The one-dimensional soft-Coulomb model of [Li–He]²⁺

Three electrons on a continuous line repel by w(r) = 1/√(r² + 2.25), in atomic units. Fixed nuclei of charges 3 and 2 at x = −0.5 and 0.5 attract each with v(x) = −3/√((x + 0.5)² + 2.25) − 2/√((x − 0.5)² + 2.25). E is the lowest quartet, and E′ the second quartet. Nuclear repulsion is not included.

Bounds, including those on v, orbital energies and Onsager's cost, are rounded outwards (lower ones down, upper ones up). Gaps and the percentage recovered come from the printed numbers.

Cutting the line at ±15 with Neumann conditions can only lower E, and v ≥ −0.335 outside. With one, two or three electrons out there, their repulsion dropped and the rest bounded as below, the energy is at least −4.308 − 0.335 = −4.643, −2.739 − 2 × 0.335 = −3.409 or −3 × 0.335 = −1.005. So a lower bound for |x| < 15 holds on the whole line, up to −4.643.

At the nuclei, v(−0.5) = −2 − 2/√3.25 = −3.109 and v(0.5) = −3/√3.25 − 4/3 = −2.997. Inside the cuts, orbitals 1 to 7 have energies of at least −2.739, −1.987, −1.455, −1.095, −0.846, −0.671, −0.543. Dropping w gives E ≥ −2.739 − 1.987 − 1.455 = −6.181.

Onsager: w is positive definite, so the three electrons with countercharges 1.2 and 1 at −0.5 and 0.5 have energy ≥ 0, self-terms included. In place of their repulsion, v becomes −1.8/√((x + 0.5)² + 2.25) − 1/√((x − 0.5)² + 2.25), at a cost of ½(3 + 1.2² + 1²)w(0) + 1.2w(1) ≤ 2.479. The new levels inside the cuts give E ≥ −1.467 − 0.953 − 0.641 − 2.479 = −5.540, recovering 58% of w's effect (about 1.10).

A preliminary trial state gives E ≤ −5.08. Bazley's inequality w ≥ P[P(w + c)⁻¹P]⁻¹P − c holds for any projection P and shift c > 0. If P keeps the orbital products with energy under the cutoff −5.08 + 3c, all others stay at or above −5.08, and a finite matrix gives the bound. Projected singly, the pairs in the orbitals (1,2,3), even or odd under exchange, would trade means for harmonic means:
pair | number | ⟨w⟩ | 1/⟨1/(w + 0.2)⟩ − 0.2
(1,2) odd | 1 | 0.484 − 0.058 ≈ 0.426 | 0.409
(1,3) odd | 1 | 0.400 − 0.015 ≈ 0.385 | 0.365
(2,3) odd | 1 | 0.402 − 0.073 ≈ 0.329 | 0.299
First order is about −6.181 + 0.426 + 0.385 + 0.329 ≈ −5.041. The cutoff −4.48 keeps 23 quartets and gives −5.093. The best trial state's main configurations in the first eight orbitals have these uncertified weights.
orbitals | energy | in that matrix's lowest state | in the best trial state
(1,2,3) | −2.739 − 1.987 − 1.455 = −6.181 | 0.9359 | 0.9313
(1,2,5) | −2.739 − 1.987 − 0.846 = −5.572 | 0.0389 | 0.0410
(1,3,4) | −2.739 − 1.455 − 1.095 = −5.289 | 0.0238 | 0.0256
(1,2,7) | −2.739 − 1.987 − 0.543 = −5.269 | 0.0007 | 0.0008
(1,3,6) | −2.739 − 1.455 − 0.671 = −4.865 | 0.0004 | 0.0004
all others | – | 0.0003 | 0.0009

Rayleigh–Ritz with walls at ±15 gives upper bounds, and gaps are relative to w's effect, 1.10.
c | cutoff | Neumann states | lower | upper | gap | time
0.2 | −4.48 | 23 | −5.0929 | −5.0845 | 0.76% | 40 ms
0.5 | −3.58 | 72 | −5.0872 | −5.0850 | 0.20% | 50 ms
1 | −2.08 | 306 | −5.08576 | −5.08544 | 0.029% | 90 ms
1.5 | −0.58 | 843 | −5.085581 | −5.085506 | 0.0068% | 0.33 s
With fewer states, Neumann cuts at ±2 give −5.060 inside but only −7.008 outside, and walls there give −2.660. Neumann cuts at ±6 give −5.093 inside but only −5.135 outside, and walls there give −5.079. Altogether −5.085581 ≤ E ≤ −5.085506.

The same method encloses the other state.
state | bound without w (inside the cuts) | main orbitals and weight | lower | upper | minus E
second quartet | −5.821 | (1,2,4), 85% | −4.826881 | −4.826821 | [0.258625, 0.258760]

Moving the two nuclei gives:
distance | nuclear repulsion | that plus E | E′ − E
0.5 | 6w(0.5) = 3.7947 | [−1.34272, −1.34238] | [0.25610, 0.25671]
1 | 6w(1) = 3.3282012 | [−1.757380, −1.757304] | [0.258625, 0.258760]
1.5 | 6w(1.5) = 2.8284 | [−2.17926, −2.17898] | [0.26201, 0.26253]
2.5 | 6w(2.5) = 2.0580 | [−2.74922, −2.74899] | [0.26988, 0.27025]
The total falls at each step outwards.